The best order of 7 unequal ions in a linear harmonic trap

7 classical particles move on the x axis: 2 of kind A (charge q = 3, trap energy 0.5x²), 3 of kind B (charge q = 4, trap energy 0.5x²) and 2 of kind C (charge q = 9, trap energy 0.5x²). A pair at distance r adds qq′/r. Find the order in the ground state, and enclose its energy E₀.

Bounds, including the cost of other orders, are rounded outwards (lower ones down, upper ones up), and the closest rival's energy down and its slack up. Percentages come from the printed bounds.

Clusters first. Write each trap energy as kx²/2. The k total 7, so Lagrange's identity bounds the trap energy below by Σ_pairs kk′r²/14, and each pair can be minimized alone.
pair | number | energy | best r | minimum
AA | 1 | (1/14)r² + 9/r | 3.979 | 3.3928
AB | 6 | (1/14)r² + 12/r | 4.38 | 4.1100
AC | 4 | (1/14)r² + 27/r | 5.739 | 7.0572
BB | 3 | (1/14)r² + 16/r | 4.82 | 4.9790
BC | 6 | (1/14)r² + 36/r | 6.316 | 8.5492
CC | 1 | (1/14)r² + 81/r | 8.277 | 14.6796
So E₀ ≥ 137.19. The sum of a triple's three such pair energies has the minimum (certified as below) AAB 12.796 (×3), AAC 18.701 (×2), BAB 14.362 (×6), BAC 20.806 (×12), CAC 29.562 (×2), BBB 16.665 (×1), BBC 23.824 (×6), CBC 33.206 (×3). Each pair lies in 5 triples, and dividing the total by 5 gives E₀ ≥ 145.99. The 35 clusters of 4, divided by 10, give 153.55. The 21 clusters of 5, divided by 10, give 159.73.

In a fixed order each pair energy is convex in x′ − x, so it lies above its tangent at trial positions, a constant force qq′/r². The particles then decouple. With G the net force on one from the others, minimizing kx²/2 − Gx gives E ≥ E_trial − Σ (kx − G)²/(2k) for that whole order. Take CBAABBC at −6.53, −3.27, −1.54, −0.11, 1.48, 3.36, 6.61. For each later particle, a row gives the distance, the pair energy and the force on that particle.
C₁ | 3.26, 11.042945, 3.3874 | 4.99, 5.410822, 1.0843 | 6.42, 4.205607, 0.6551 | 8.01, 4.494382, 0.5611 | 9.89, 3.64004, 0.3681 | 13.14, 6.164384, 0.4691
B₂ | 1.73, 6.936416, 4.0095 | 3.16, 3.797468, 1.2017 | 4.75, 3.368421, 0.7091 | 6.63, 2.413273, 0.364 | 9.88, 3.643725, 0.3688
A₃ | 1.43, 6.293706, 4.4012 | 3.02, 3.97351, 1.3157 | 4.9, 2.44898, 0.4998 | 8.15, 3.312883, 0.4065
A₄ | 1.59, 7.54717, 4.7466 | 3.47, 3.458213, 0.9966 | 6.72, 4.017857, 0.5979
B₅ | 1.88, 8.510638, 4.5269 | 5.13, 7.017544, 1.3679
B₆ | 3.25, 11.076923, 3.4083
particle | G | kx | slack
C₁ | −6.5251 | −6.53 | 1.2×10⁻⁵
B₂ | −3.2657 | −3.27 | 9.2×10⁻⁶
A₃ | −1.5294 | −1.54 | 5.6×10⁻⁵
A₄ | −0.0831 | −0.11 | 0.00036
B₅ | 1.4377 | 1.48 | 0.00089
B₆ | 3.3471 | 3.36 | 8.3×10⁻⁵
C₇ | 6.6185 | 6.61 | 3.6×10⁻⁵
The rows' pair energies sum to 34.95818 + 20.159303 + 16.029079 + 15.02324 + 15.528182 + 11.076923, and the trap adds 56.444800. The minimum for CBAABBC is therefore in [169.2182, 169.2198].

trial for CBAABBC | lower | upper | gap/E₀
equal spacing 2.2 from −6.6, matched to the equilibrium | 94 | 180 | 51%
equilibrium rounded to 0.1 | 168.86 | 169.25 | 0.23%
equilibrium rounded to 0.01 | 169.2182 | 169.2198 | 0.00095%
equilibrium rounded to 0.001 | 169.219540 | 169.219581 | 2.4×10⁻⁵%
Measured from the final upper bound, the cluster bounds leave 19%, 14%, 9.3% and 5.6%.

The closest rival, CBABABC, taken at −6.56, −3.31, −1.57, 0, 1.57, 3.31, 6.56, has the unbalanced forces −0.018, 0.056, −0.076, 0, 0.076, −0.056, 0.018, so it can't go below its energy less its slack, 169.464 − 0.010 = 169.454. Certifying all 108 orders (up to reflection) at their equilibria, in interval arithmetic, took 0.3 s. The table has the lowest 14 and the highest two.
rank | order | spacings | E, at least
1 | CBAABBC | 3.26, 1.73, 1.43, 1.59, 1.88, 3.25 | 169.219578
2 | CBABABC | 3.26, 1.73, 1.57, 1.57, 1.73, 3.26 | 169.464
3 | CABABBC | 3.11, 1.68, 1.59, 1.59, 1.88, 3.25 | 170.138
4 | CABBABC | 3.10, 1.68, 1.74, 1.58, 1.73, 3.25 | 170.41
5 | CAABBBC | 3.11, 1.54, 1.57, 1.74, 1.88, 3.25 | 170.50
6 | CABBBAC | 3.10, 1.68, 1.74, 1.74, 1.68, 3.10 | 171.37
7 | BCAABBC | 2.65, 2.42, 1.45, 1.59, 1.87, 3.25 | 178.55
8 | BCBAABC | 2.63, 2.59, 1.59, 1.43, 1.73, 3.25 | 178.72
9 | BCABABC | 2.64, 2.43, 1.60, 1.57, 1.73, 3.25 | 178.86
10 | BCBABAC | 2.63, 2.59, 1.60, 1.58, 1.67, 3.10 | 179.69
11 | BCABBAC | 2.64, 2.43, 1.60, 1.73, 1.67, 3.10 | 179.86
12 | BCBBAAC | 2.62, 2.59, 1.75, 1.56, 1.53, 3.10 | 180.11
13 | BBBAACC | 2.11, 1.82, 1.58, 1.44, 2.40, 3.90 | 180.39
14 | BBABACC | 2.12, 1.68, 1.55, 1.59, 2.41, 3.89 | 180.86
107 | AABCCBB | 1.64, 1.55, 2.22, 3.03, 2.31, 2.04 | 206.60
108 | ABBCCBA | 1.75, 1.76, 2.25, 3.03, 2.27, 1.73 | 208.66
The first equilibrium's energy is at most 169.219579. So 169.219578 ≤ E₀ ≤ 169.219579, and the ground state is CBAABBC. Any inequivalent order costs at least 0.24 more, about 0.14% of E₀.